Weighted cluster bounds for the t–J model on a chain with four-rings and three sites per cell at n = 8/9

Spin-½ electrons move on an infinite one-dimensional lattice with sites A, B and C in each cell, and the operators c are projected so that no site is doubly occupied. Each cell's bonds, with the far end's cell offset in brackets, are of three types:
  α: A–B
  β: A–C, B–C(1)
  γ: A–A(1), B–B(1)
Coordination numbers are 4 for A and B, and 2 for C.

  H = Σ_bonds [−t T_ij + J(S_i·S_j − (1/4) n_i n_j)],

with T_ij = Σ_σ (c†_iσ c_jσ + h.c.), n_i = n_i↑ + n_i↓ and S_i the spin at i. Here t = 1 and J = 1. There are n = 8/9 electrons per site, or 8/3 per cell, and e is the ground-state energy per site. How well do clusters of 2 to 10 sites bound e from below?

Bounds are rounded outwards (lower ones down, upper ones up). Unless stated otherwise, gaps and percentages come from the printed numbers.

Single bonds. First write H as a sum of two-site operators h.
  α, 1 per cell (1 = A, 2 = B): h = −T_12 + S_1·S_2 − 0.25 n_1 n_2. With N = 0 to 2 electrons the lowest levels are 0, −1 and −1.
  β, 2 per cell (1 = A, 2 = C): the same h as α.
  γ, 2 per cell (1 = A, 2 = A): the same h as α.
The minima add, so e ≥ [−1 + 2 × (−1) + 2 × (−1)]/3 ≥ −1.6667.

Upper bounds come from trial states. Uncorrelated sites, filled at random, have energy −80/243. A Fermi sea with one fixed spin direction on each site in a quadrupled cell (a net spin of 0.04 per site, densities that differ by up to 0.62 on equivalent sites) gives e ≤ −0.7931. Matrix-product states of bond dimension 16, 40 and 100 give e ≤ −1.0041, −1.0180 and −1.0201. A gap is the distance from a lower bound to −1.0201, relative to the energy −80/243 + 1.0201 ≈ 0.6909 gained over the uncorrelated sites.

Anderson's clusters. Averaging a ground state over the lattice's symmetries keeps its energy and gives equivalent terms equal means. The equivalent sites are A ~ B. So if a cluster operator h has the same total coefficient, for each type of term, as one cell of H − μ Σ n_i, then 3e − (8/3)μ = ⟨h⟩, which is at least the lowest level λ of h over all sectors of particle number and Sᶻ. Each bound has its own best μ, and a cluster's means refer to a mixture of the lowest states of h with the right density. Several clusters (I, II, …) may share h, and then their λ add. In equal sharing, each of them counts once for every symmetric copy that it has per cell. The table gives the lower bound on e when each total is shared equally, and when the shares are optimized. Sites are named by position, so B1 is site B of cell 1.
row | sites | shape | bonds | largest sector | equal weights | optimized | gap | seconds
(a) | A0 B0 C0; A0 B0 A1 | path; path | 1α 1β; 1α 1γ | 6 | −1.5311 | −1.5137 | 71% | <0.1
(b) | A0 B0 C0; A0 A1 C1 | path; path | 1α 1β; 1β 1γ | 6 | −1.4296 | −1.4051 | 56% | <0.1
(c) | A0 B0 A1 C1 | 4-ring | 1α 2β 1γ | 12 | −1.3065 | −1.2850 | 38% | <0.1
(d) | A0 B0 A1 B1 C1 | three 4-rings | 2α 2β 2γ | 30 | −1.1714 | −1.1712 | 22% | <0.1
(e) | A0 A1 B1 C1 A2 | star | 1α 1β 2γ | 30 | −1.1707 | −1.1600 | 20% | <0.1
(f) | B0 A1 B1 C1 A2 C2 | two 4-rings | 1α 4β 2γ | 90 | −1.1887 | −1.1695 | 22% | <0.1
(g) | A0 B0 A1 B1 C1 A2 | three 4-rings, one dangling site | 2α 2β 3γ | 90 | −1.1187 | −1.0887 | 9.9% | 0.2
(h) | A0 B0 A1 B1 C1 A2 C2 | four 4-rings | 2α 4β 3γ | 210 | −1.1112 | −1.0804 | 8.7% | 0.3
(i) | B0 A1 B1 A2 B2 C2 A3 | three 4-rings, two dangling sites | 2α 2β 4γ | 210 | −1.0921 | −1.0797 | 8.6% | 0.1
(j) | A0 B0 A1 B1 C1 A2 B2 C2 | six 4-rings | 3α 4β 4γ | 560 | −1.1088 | −1.0724 | 7.6% | 0.3
(k) | B0 A1 B1 C1 A2 B2 C2 A3 C3 | five 4-rings | 2α 6β 4γ | 1680 | −1.0965 | −1.0687 | 7.0% | 0.8
(l) | A0 B0 A1 B1 C1 A2 B2 C2 A3 | six 4-rings, one dangling site | 3α 4β 5γ | 1680 | −1.1089 | −1.0636 | 6.3% | 2
(m) | A0 B0 A1 B1 C1 A2 B2 C2 A3 C3 | seven 4-rings | 3α 6β 5γ | 4200 | −1.0939 | −1.0597 | 5.7% | 15
(n) | B0 A1 B1 A2 B2 C2 A3 B3 C3 A4 | six 4-rings, two dangling sites | 3α 4β 6γ | 4200 | −1.0914 | −1.0578 | 5.5% | 6
With equal weights (f), (j), (k), (l) and (m) each lose to some smaller cluster. Optimized, (g) with 6 sites beats every equal-weight row. At equal size, optimized (e) beats (d), (i) beats (h) and (n) beats (m) despite having fewer bonds.

Number the sites as listed, from 1. Row (a) has bonds α 12, β 13 in I and α 12, γ 13 in II. Its optimized weights, at μ = 0.71, round to
  h on I = −0.51 T_12 − 2 T_13 + 0.56 S_1·S_2 + 2 S_1·S_3 − 0.11 n_1 n_2 − 0.5 n_1 n_3 − 0.09 n_1 − 0.36 n_2 − 0.71 n_3.
  h on II = −0.49 T_12 − 2 T_13 + 0.44 S_1·S_2 + 2 S_1·S_3 − 0.14 n_1 n_2 − 0.5 n_1 n_3 − 0.33 n_1 − 0.33 n_2 − 0.31 n_3.
With 0, 1, 2, … electrons the lowest levels are about 0.00, −2.48, −3.305, −3.304 on I; 0.00, −2.38, −3.130, −3.130 on II. The proved minima give e ≥ [−3.3052 − 3.1302 + 0.71 × 8/3]/3 ≥ −1.5141. A separate certificate, not shown, has less rounded coefficients, and its own minima over all particle numbers give −1.5137.

Row (d) has bonds α 12 34, β 25 35, γ 13 24. Its optimized weights, at μ = 0.35, round to
  h = −(T_12 + T_34)/2 − 2(T_25 + T_35)/2 − 2(T_13 + T_24)/2 + (S_1·S_2 + S_3·S_4)/2 + 2(S_2·S_5 + S_3·S_5)/2 + 2(S_1·S_3 + S_2·S_4)/2 − 0.25(n_1 n_2 + n_3 n_4)/2 − 0.5(n_2 n_5 + n_3 n_5)/2 − 0.5(n_1 n_3 + n_2 n_4)/2 − 0.23(n_1 + n_4)/2 − 0.47(n_2 + n_3)/2 − 0.35 n_5.
The levels are about 0.00, −2.30, −4.04, −4.28, −4.448, −4.446. The proved minimum gives e ≥ [−4.4478 + 0.35 × 8/3]/3 ≥ −1.1715. A separate certificate with less rounded coefficients gives −1.1712.

Row (e) has bonds α 23, β 24, γ 12 25. Its optimized weights, at μ = 0.77, round to
  h = −T_23 − 2 T_24 − 2(T_12 + T_25)/2 + S_2·S_3 + 2 S_2·S_4 + 2(S_1·S_2 + S_2·S_5)/2 − 0.25 n_2 n_3 − 0.5 n_2 n_4 − 0.5(n_1 n_2 + n_2 n_5)/2 − 0.27(n_1 + n_5)/2 − 1.14 n_2 − 0.13 n_3 − 0.77 n_4.
The levels are about 0.00, −3.50, −5.18, −5.35, −5.532, −5.535. The proved minimum gives e ≥ [−5.5348 + 0.77 × 8/3]/3 ≥ −1.1605. A separate certificate with less rounded coefficients gives −1.1600.

Row (k) has bonds α 23 56, β 14 24 37 57 69 89, γ 13 25 36 58. In its certificate, at μ = 0.21, h is the sum over rows of the coefficient times the average of the operators.
operators | equal share | mean at equal shares (uncertified) | optimized coefficient, rounded
T_ij on β bonds, total −2:
  T_14, T_89 | 1/3 | 0.14 | −0.27
  T_24, T_69 | 1/3 | 0.17 | −0.25
  T_37, T_57 | 1/3 | 0.11 | −1.48
T_ij on γ bonds, total −2:
  T_13, T_58 | 1/2 | 0.20 | −0.65
  T_25, T_36 | 1/2 | 0.21 | −1.35
S_i·S_j on β bonds, total 2:
  S_1·S_4, S_8·S_9 | 1/3 | −0.42 | 0.21
  S_2·S_4, S_6·S_9 | 1/3 | −0.35 | 0.27
  S_3·S_7, S_5·S_7 | 1/3 | −0.22 | 1.52
n_i n_j on β bonds, total −0.5:
  n_1 n_4, n_8 n_9 | 1/3 | 0.81 | 0.11
  n_2 n_4, n_6 n_9 | 1/3 | 0.79 | 0.07
  n_3 n_7, n_5 n_7 | 1/3 | 0.81 | −0.68
S_i·S_j on γ bonds, total 2:
  S_1·S_3, S_5·S_8 | 1/2 | −0.32 | 0.95
  S_2·S_5, S_3·S_6 | 1/2 | −0.24 | 1.05
n_i n_j on γ bonds, total −0.5:
  n_1 n_3, n_5 n_8 | 1/2 | 0.77 | 0.12
  n_2 n_5, n_3 n_6 | 1/2 | 0.75 | −0.62
n_i on A and B, total −0.42:
  n_1, n_8 | 1/3 | 0.89 | −0.49
  n_2, n_6 | 1/3 | 0.87 | −0.07
  n_3, n_5 | 1/3 | 0.87 | 0.14
n_i on C, total −0.21:
  n_4, n_9 | 2/3 | 0.90 | −0.3
  n_7 | 1/3 | 0.94 | 0.09
The terms that leave no choice add −(T_23 + T_56)/2 + (S_2·S_3 + S_5·S_6)/2 − 0.25(n_2 n_3 + n_5 n_6)/2.
The levels are about 0.00, −1.58, −2.81, −3.19, −3.50, −3.63, −3.725, −3.766, −3.750, −3.766. The proved minimum gives e ≥ [−3.7660 + 0.21 × 8/3]/3 ≥ −1.0687. Equal weights let ⟨S_3·S_7⟩ exceed ⟨S_1·S_4⟩ by 0.20, and the optimum brings both to about −0.34.

Reweighting (k) gains 0.0278, or 36% of its gap at equal weights. By the unrounded bounds of separate runs, reweighting only S_i·S_j gives 46% of that gain, only T_ij gives 3%, only n_i gives 3% and only n_i n_j gives 2%. Reweighting all but S_i·S_j gives 24%, all but T_ij gives 79%, all but n_i gives 98% and all but n_i n_j gives 97%.

The gap 0.0486 of (k) splits among the terms of H by the difference of their uncertified means:
term | coefficient per site | mean in the bound | in the best trial state | part of the gap
T_ij on α bonds | −1/3 | 0.10251 | 0.11115 | −0.0029
T_ij on β bonds | −2/3 | 0.14508 | 0.13916 | 0.0039
T_ij on γ bonds | −2/3 | 0.19582 | 0.17008 | 0.0172
S_i·S_j on α bonds | 1/3 | −0.23983 | −0.22994 | 0.0033
S_i·S_j on β bonds | 2/3 | −0.33627 | −0.35129 | −0.0100
S_i·S_j on γ bonds | 2/3 | −0.26517 | −0.21100 | 0.0361
Three smaller terms, not listed, make up 0.0009. These approximate parts add up to 0.0485.

Result: −1.0578 ≤ e ≤ −1.0201, a gap of 5.5%. The lower bound comes from row (n), by a separate certificate that is not shown. The best mean-field energy found, −0.7931, is too high by 0.2270 to 0.2647.